Ising frustrated two-leg ladder, with J₁, J₂, J₃, J₄ and h

Each cell of an infinite frustrated two-leg ladder has spins a and b, each ±1. A prime marks a spin of the previous cell. The energy is the sum over cells of w = J₁ab + J₂(aa′ + bb′) + J₃(ab′ + ba′) + J₄aba′b′ − h(a + b). Bound the least energy per cell, E₀, over all sequences, for (J₁, J₂, J₃, J₄, h) = (4, 4, 3, −3, 11), (4, 4, 1, 1, 5) and (2, 3, 3, 3, 4).

Write a cell (a, b) as U = ++, X = +−, Y = −+ or D = −−. A sequence is a walk v → v′ on 4 states, the last cell, and w(x) is the cost of appending x. For any function u, u(v′) − u(v) telescopes, so E₀ ≥ min [w + u(v′) − u(v)] over all steps. Any cycle's mean cost is an upper bound, and the best u reaches the minimum mean cycle.

For (4, 4, 3, −3, 11), no step is cheaper than appending U to D, so E₀ ≥ 4 − 8 − 6 − 3 − 22 = −35. Let fₖ(v) = min [w + fₖ₋₁(v′)], with f₀ = 0, be the least cost of k steps from v.

v | w(U) | w(X) | w(Y) | w(D) | f₁ | f₂ | f₃ | f₄
U | −7 | −1 | −1 | 9 | −7 | −26 | −33 | −52
X | −15 | −5 | −9 | 29 | −15 | −24 | −41 | −50
Y | −15 | −9 | −5 | 29 | −15 | −24 | −41 | −50
D | −35 | −1 | −1 | 37 | −35 | −42 | −61 | −68

Cutting the walk into free pieces of k steps gives E₀ ≥ min fₖ/k = −35, −21, −61/3, −17. Karp's algorithm finds the cycle (UD), which gives E₀ ≤ −13, leaving gaps of 44%, 16%, 15%, 8.0%. Gaps are relative to the full range of the energy per cell, from the minimum to the maximum mean cycle, 50. Take u = min [fₖ + 13k] over k = 0 to 4. Then no excess Δ = w + u(v′) − u(v) + 13 is negative:

v | u | Δ(U) | Δ(X) | Δ(Y) | Δ(D)
U | 0 | 6 | 10 | 10 | 0
X | −2 | 0 | 8 | 4 | 22
Y | −2 | 0 | 4 | 8 | 22
D | −22 | 0 | 32 | 32 | 50

Δ vanishes along D → U → D, which repeats (UD), so E₀ = J₁ − 2J₂ − 2J₃ + J₄ = −13. No other cycle ties. A cheapest fault, …(UD) UUD (UD)…, pays 6 on U → U. Now vary h ≥ 0 alone. As E₀ is concave, certificates at the crossings and limits (not shown) prove the whole table.

a ground state | E₀ | range
(UD) | −13 | 0 ≤ h ≤ 14
(U) | 15 − 2h | h ≥ 14

For (4, 4, 1, 1, 5), no step is cheaper than appending U to D, so E₀ ≥ 4 − 8 − 2 + 1 − 10 = −15.

v | w(U) | w(X) | w(Y) | w(D) | f₁ | f₂ | f₃ | f₄
U | 5 | −5 | −5 | 5 | −5 | −14 | −23 | −32
X | −7 | 3 | −9 | 13 | −9 | −18 | −27 | −36
Y | −7 | −9 | 3 | 13 | −9 | −18 | −27 | −36
D | −15 | −5 | −5 | 25 | −15 | −20 | −29 | −38

So E₀ ≥ min fₖ/k = −15, −10, −29/3, −19/2. Karp's algorithm finds the cycle (XY), which gives E₀ ≤ −9, leaving gaps of 18%, 2.9%, 2.0%, 1.5%. Gaps are relative to the full range, 34. Take u = min [fₖ + 9k] over k = 0 to 4. Then no excess Δ = w + u(v′) − u(v) + 9 is negative:

v | u | Δ(U) | Δ(X) | Δ(Y) | Δ(D)
U | 0 | 14 | 4 | 4 | 8
X | 0 | 2 | 12 | 0 | 16
Y | 0 | 2 | 0 | 12 | 16
D | −6 | 0 | 10 | 10 | 34

Δ vanishes along Y → X → Y, which repeats (XY), so E₀ = 2J₃ + J₄ − J₁ − 2J₂ = −9. No other cycle ties. A cheapest fault, …(XY) UY (XY)…, pays 2 on Y → U and 4 on U → Y, or 6 in all. Now vary h ≥ 0 alone.

a ground state | E₀ | range
(XY) | −9 | 0 ≤ h ≤ 8
(UX) | −1 − h | 8 ≤ h ≤ 16
(U) | 15 − 2h | h ≥ 16

For (2, 3, 3, 3, 4), no step is cheaper than appending U to D, so E₀ ≥ 2 − 6 − 6 + 3 − 8 = −15.

v | w(U) | w(X) | w(Y) | w(D) | f₁ | f₂ | f₃ | f₄
U | 9 | −5 | −5 | 1 | −5 | −14 | −19 | −28
X | −9 | 1 | 1 | 7 | −9 | −14 | −23 | −28
Y | −9 | 1 | 1 | 7 | −9 | −14 | −23 | −28
D | −15 | −5 | −5 | 25 | −15 | −20 | −29 | −34

So E₀ ≥ min fₖ/k = −15, −10, −29/3, −17/2. Karp's algorithm finds the cycle (UX), which gives E₀ ≤ −7, leaving gaps of 25%, 9.4%, 8.3%, 4.7%. Gaps are relative to the full range, 32. Take u = min [fₖ + 7k] over k = 0 to 4. Then no excess Δ = w + u(v′) − u(v) + 7 is negative:

v | u | Δ(U) | Δ(X) | Δ(Y) | Δ(D)
U | 0 | 16 | 0 | 0 | 0
X | −2 | 0 | 8 | 8 | 8
Y | −2 | 0 | 8 | 8 | 8
D | −8 | 0 | 8 | 8 | 32

Δ vanishes along X → U → X, which repeats (UX), so E₀ = −J₄ − h = −7. Other cycles, such as (UD) and (UY), have no excess either. In all, 6 steps on 4 states lie on such cycles. The largest eigenvalue of their adjacency matrix is the root 1.7321 of x² − 3, whose logarithm, 0.549, is the residual entropy per cell. Now vary h ≥ 0 alone.

a ground state | E₀ | range
(UD) | −7 | 0 ≤ h ≤ 4
(UX) | −3 − h | 4 ≤ h ≤ 20
(U) | 17 − 2h | h ≥ 20